20 free fermions in a floor plan of nine rectangles

· · A · ·
· B C D ·
E F G H I

The lettered columns are 3, 1, 1, 2 and 2 wide, and the rows, from the top, 2, 1 and 2 high. Spinless fermions fill the lowest 20 levels λₙ of the continuum −∇² in their union, which has hard walls. Bound each level and the total energy. Is Weyl's two-term formula a bound?

Bounds are rounded outwards (lower ones down, upper ones up). Gaps and percentages come from the printed numbers.

With area 24, the Li–Yau bound on the sum is 2π×20²/24 ≥ 104.7. Cutting the region into rectangles, and freeing each side that isn't entirely wall, lowers every level. A rectangle's levels are π² times the sum of (half-waves/length)² along x and y:

piece | size | hard on | levels/π²
A | 1×2 | left, right, top | 1 + (1/4)² = 17/16; too high: 1 + (3/4)² = 25/16
BCFG | 2×3 | bottom | 0 + (1/6)² = 1/36; 0 + (1/2)² = 1/4; (1/2)² + (1/6)² = 5/18; (1/2)² + (1/2)² = 1/2; 0 + (5/6)² = 25/36; (1/2)² + (5/6)² = 17/18; 1 + (1/6)² = 37/36; too high: 1 + (1/2)² = 5/4
DH | 2×3 | bottom, top | 0 + (1/3)² = 1/9; (1/2)² + (1/3)² = 13/36; 0 + (2/3)² = 4/9; (1/2)² + (2/3)² = 25/36; 0 + 1 = 1; too high: 1 + (1/3)² = 10/9
E | 3×2 | left, bottom, top | (1/6)² + (1/2)² = 5/18; (1/2)² + (1/2)² = 1/2; (5/6)² + (1/2)² = 17/18; (1/6)² + 1 = 37/36; too high: (1/2)² + 1 = 5/4
I | 2×2 | right, bottom, top | (1/4)² + (1/2)² = 5/16; (3/4)² + (1/2)² = 13/16; (1/4)² + 1 = 17/16; too high: (3/4)² + 1 = 25/16

Hard partitions raise every level:

piece | size | levels/π²
A | 1×2 | 1 + (1/2)² = 5/4; too high: 1 + 1 = 2
BCDFGH | 4×3 | (1/4)² + (1/3)² = 25/144; (1/2)² + (1/3)² = 13/36; (1/4)² + (2/3)² = 73/144; (3/4)² + (1/3)² = 97/144; (1/2)² + (2/3)² = 25/36; (3/4)² + (2/3)² = 145/144; (1/4)² + 1 = 17/16; 1 + (1/3)² = 10/9; (1/2)² + 1 = 5/4; 1 + (2/3)² = 13/9; (3/4)² + 1 = 25/16; too high: (5/4)² + (1/3)² = 241/144
E | 3×2 | (1/3)² + (1/2)² = 13/36; (2/3)² + (1/2)² = 25/36; (1/3)² + 1 = 10/9; 1 + (1/2)² = 5/4; (2/3)² + 1 = 13/9; too high: 1 + 1 = 2
I | 2×2 | (1/2)² + (1/2)² = 1/2; (1/2)² + 1 = 5/4; 1 + (1/2)² = 5/4; too high: 1 + 1 = 2

Crouzeix–Raviart levels μₙ on triangles of diameter at most h give 1/λₙ ≤ 1/μₙ + (0.1893h)² (Liu). This proves λ₂₃ ≥ 16.2, which lets the Lehmann–Goerisch method turn 22 piecewise polynomial Ritz functions into lower bounds. Level by level, there are four lower bounds and two upper ones:

n | ≥ cut | ≥ enclosing 9×5 box | ≥ Liu | ≥ Lehmann | ≤ Ritz | ≤ partitioned
1 | 0.27 | 0.51 | 1.45 | 1.46810 | 1.46811 | 1.72
2 | 1.09 | 0.88 | 2.48 | 2.49795 | 2.49797 | 3.57
3 | 2.46 | 1.49 | 3.15 | 3.16756 | 3.16757 | 3.57
4 | 2.74 | 1.70 | 3.87 | 3.88973 | 3.88974 | 4.94
5 | 2.74 | 2.06 | 4.55 | 4.59576 | 4.59578 | 5.01
6 | 3.08 | 2.34 | 5.05 | 5.08885 | 5.08887 | 6.65
7 | 3.56 | 2.67 | 6.01 | 6.06559 | 6.06561 | 6.86
8 | 4.38 | 3.44 | 6.57 | 6.62741 | 6.62743 | 6.86
9 | 4.93 | 3.52 | 7.95 | 8.03653 | 8.03657 | 9.94
10 | 4.93 | 3.67 | 8.45 | 8.55062 | 8.55066 | 10.49
11 | 6.85 | 4.04 | 9.16 | 9.30143 | 9.30154 | 10.97
12 | 6.85 | 4.62 | 10.17 | 10.29381 | 10.29389 | 10.97
13 | 8.01 | 4.64 | 10.21 | 10.33292 | 10.33300 | 12.34
14 | 9.32 | 4.78 | 10.68 | 10.79588 | 10.79596 | 12.34
15 | 9.32 | 5.50 | 11.48 | 11.62167 | 11.62177 | 12.34
16 | 9.86 | 5.96 | 11.54 | 11.68476 | 11.68486 | 12.34
17 | 10.14 | 6.36 | 11.81 | 11.96486 | 11.96505 | 12.34
18 | 10.14 | 6.43 | 12.63 | 12.79835 | 12.79857 | 14.26
19 | 10.48 | 6.59 | 13.19 | 13.39871 | 13.39907 | 14.26
20 | 10.48 | 6.80 | 14.04 | 14.25409 | 14.25459 | 15.43

Below, bracketing sums the cut and partitioned columns, and the finer Liu row and the last row sum theirs. The other rows are separate runs. Rows with a polynomial degree use Lehmann–Goerisch and Ritz, on meshes that are plain or graded towards the re-entrant corners. Liu's totals are compared with the last upper bound.

method | size | total ≥ | total ≤ | gap/upper | time
bracketing | 5 and 4 pieces | 121 | 188 | 36% | –
Liu, h = 0.56 | 498 edges | 141.9 | – | 15% | 60 ms
Liu, h = 0.14 | 8328 edges | 164.4 | – | 1.2% | 1.8 s
degree 2 | 147 functions | no bound, as Ritz value 22 is 17.00 | 173.7 | – | 20 ms
degree 3 | 352 functions | 163.6 | 167.2 | 2.2% | 60 ms
degree 3, graded | 778 functions | 165.3 | 166.8 | 0.90% | 0.1 s
degree 5, graded | 3446 functions | 166.4345 | 166.4367 | 0.0013% | 0.4 s

With perimeter 28, Weyl's (24λ − 28√λ)/(4π) = n − 1/2 gives 1.85, 2.70, 3.49, 4.23, 4.95, 5.65, 6.34, 7.02, 7.68, 8.34, 9.00, 9.64, 10.3, 10.9, 11.6, 12.2, 12.8, 13.4, 14.1, 14.7. It is over 0.6% too high for n = 1, 2, 3, 4, 5, 6, 7, 8, 14, 16, 17, 18, 19 and 20 and over 0.6% too low for n = 9, 10, 11 and 12, so it bounds the levels from neither side. Its total is 171.